The transverse-field Ising model on a trivalent cage of 2 triangles, 3 quadrilaterals and 2 hexagons, at Γ = 2

With Pauli matrices on 10 sites, H = C − Γ Σ Xᵢ and C = Σ J ZᵢZⱼ over 15 bonds:
J = 2 on 2–3, 8–9
J = 1 on 1–7, 2–8, 3–4, 3–9, 4–10, 5–6, 7–8
J = −1 on 1–2, 1–6, 4–5, 5–10, 6–7, 9–10
Bound the lowest energy E₀.

Bounds are rounded outwards (lower ones down, upper ones up), and the values g(b) are rounded down before they are summed. Errors come from the printed bounds.

C is least, −11, in 10 configurations, such as {3,8} down, which frustrates 1–7, 4–10, 5–6. So −11 − 10×2 = −31 ≤ E₀ ≤ −20, the energy with every X = 1. Give each site half of its bonds' energy, of size at most ½Σ|J|. Xᵢ anticommutes with that, so E₀ ≥ −6×√(2² + 1.5²) − 4×√(2² + 2²) ≥ −26.314.

No off-diagonal element is positive, so E₀ ≥ min Hψ/ψ over configurations, for any ψ > 0 (Barta). Take ψ = r^(C/2) with r = 0.802. If flipping site i raises C by 2bᵢ, then Hψ/ψ = Σ g(bᵢ) with g(b) = −b/2 − 2×0.802ᵇ, which is at least −2.828 at b = 4, −2.532 at 3, −2.287 at 2, −2.104 at 1, −2 at 0, −1.994 at −1, −2.11 at −2, −2.378 at −3, −2.835 at −4. The worst configuration at each value of C:
C | configurations | down spins of the worst | Hψ/ψ
−11 | 10 | {3,8} | 4g(4) + 6g(1) ≥ −23.936
−9 | 36 | {3,5,8} | 4g(4) + g(3) + 2g(1) + 3g(−1) ≥ −24.034
−7 | 52 | {1,3,5,8} | 3g(4) + g(3) + g(2) + g(1) + 4g(−1) ≥ −23.383
−5 | 86 | {1,3,5,6,8} | 3g(4) + g(2) + 2g(1) + 3g(−1) + g(−3) ≥ −23.339
−3 | 152 | {3,5,6,8} | 4g(4) + 4g(−1) + 2g(−3) ≥ −24.044
−1 | 184 | {1,3,4,7,8} | g(4) + g(3) + 3g(2) + 2g(−1) + 3g(−3) ≥ −23.343
1 | 184 | {1,5,8} | g(4) + g(3) + g(2) + g(1) + 3g(−1) + g(−2) + g(−3) + g(−4) ≥ −23.056
3 | 140 | {1,6,7} | 2g(3) + 2g(1) + 2g(−1) + 2g(−2) + 2g(−4) ≥ −23.15
5 | 74 | {1,6} | g(3) + 3g(1) + 2g(−1) + g(−2) + 3g(−4) ≥ −23.447
7 | 52 | {2,3,4,5,7,8,9} | 4g(1) + 2g(−1) + 4g(−4) ≥ −23.744
9 | 36 | {2,3,4,7,8,9} | 2g(1) + 4g(−1) + 4g(−4) ≥ −23.524
11 | 14 | {1,5,6} | g(1) + 3g(−1) + g(−2) + 2g(−3) + 3g(−4) ≥ −23.457
13 | 4 | {5,6} | 2g(−1) + 2g(−2) + 4g(−3) + 2g(−4) ≥ −23.39
So Barta's bound is E₀ ≥ −24.044.

The eigenvector certifies −22.58941 ≤ E₀ ≤ −22.58940. It has mean X ≈ 0.87, and weight ≈ 0.11 on the 10 minima of C. Optimized Barta and Rayleigh bounds, with sizes counted after symmetry, and errors from that upper end relative to the 2.5894 that it gains below −20:
  log ψ ∝ C (1 parameter): −24.034 (56%) and −22.494 (3.7%)
  a weight per bond (8 parameters): −23.800 (47%) and −22.522 (2.6%)
  + ZᵢZⱼ at distance 2 (18 parameters, 0.1 s): −22.921 (13%) and −22.5846 (0.19%)
  + all ZᵢZⱼ (25 parameters): −22.843 (9.8%) and −22.5867 (0.10%)
  + any function of each bᵢ (30 parameters, 0.1 s): −22.705 (4.5%) and −22.5882 (0.046%)
Minimizing ⟨H⟩ subject only to ⟨O†O⟩ ≥ 0 needs no enumeration. It gives −22.808 (8.4%; 80 moments) with O spanned by 1 and single Paulis, −22.808 (8.4%; 179 moments) with bond ZZ too and −22.601 (0.45%; 1185 moments, 1 s) with all bond strings.

The two simple lower bounds at other fields, each retuned, with wC shared out among the sites and the rest bounded by C's minimum:
Γ | w | anticommutation ≥ | r | Barta ≥ | E₀ ≤
0.25 | 0.1 | −12.93 | 0.491 | −11.80 | −11.34
1 | 0.5 | −18.66 | 0.693 | −16.09 | −14.88
3 | 1 | −34.55 | 0.857 | −33.01 | −31.72
10 | 1 | −101.47 | 0.9513 | −101.04 | −100.51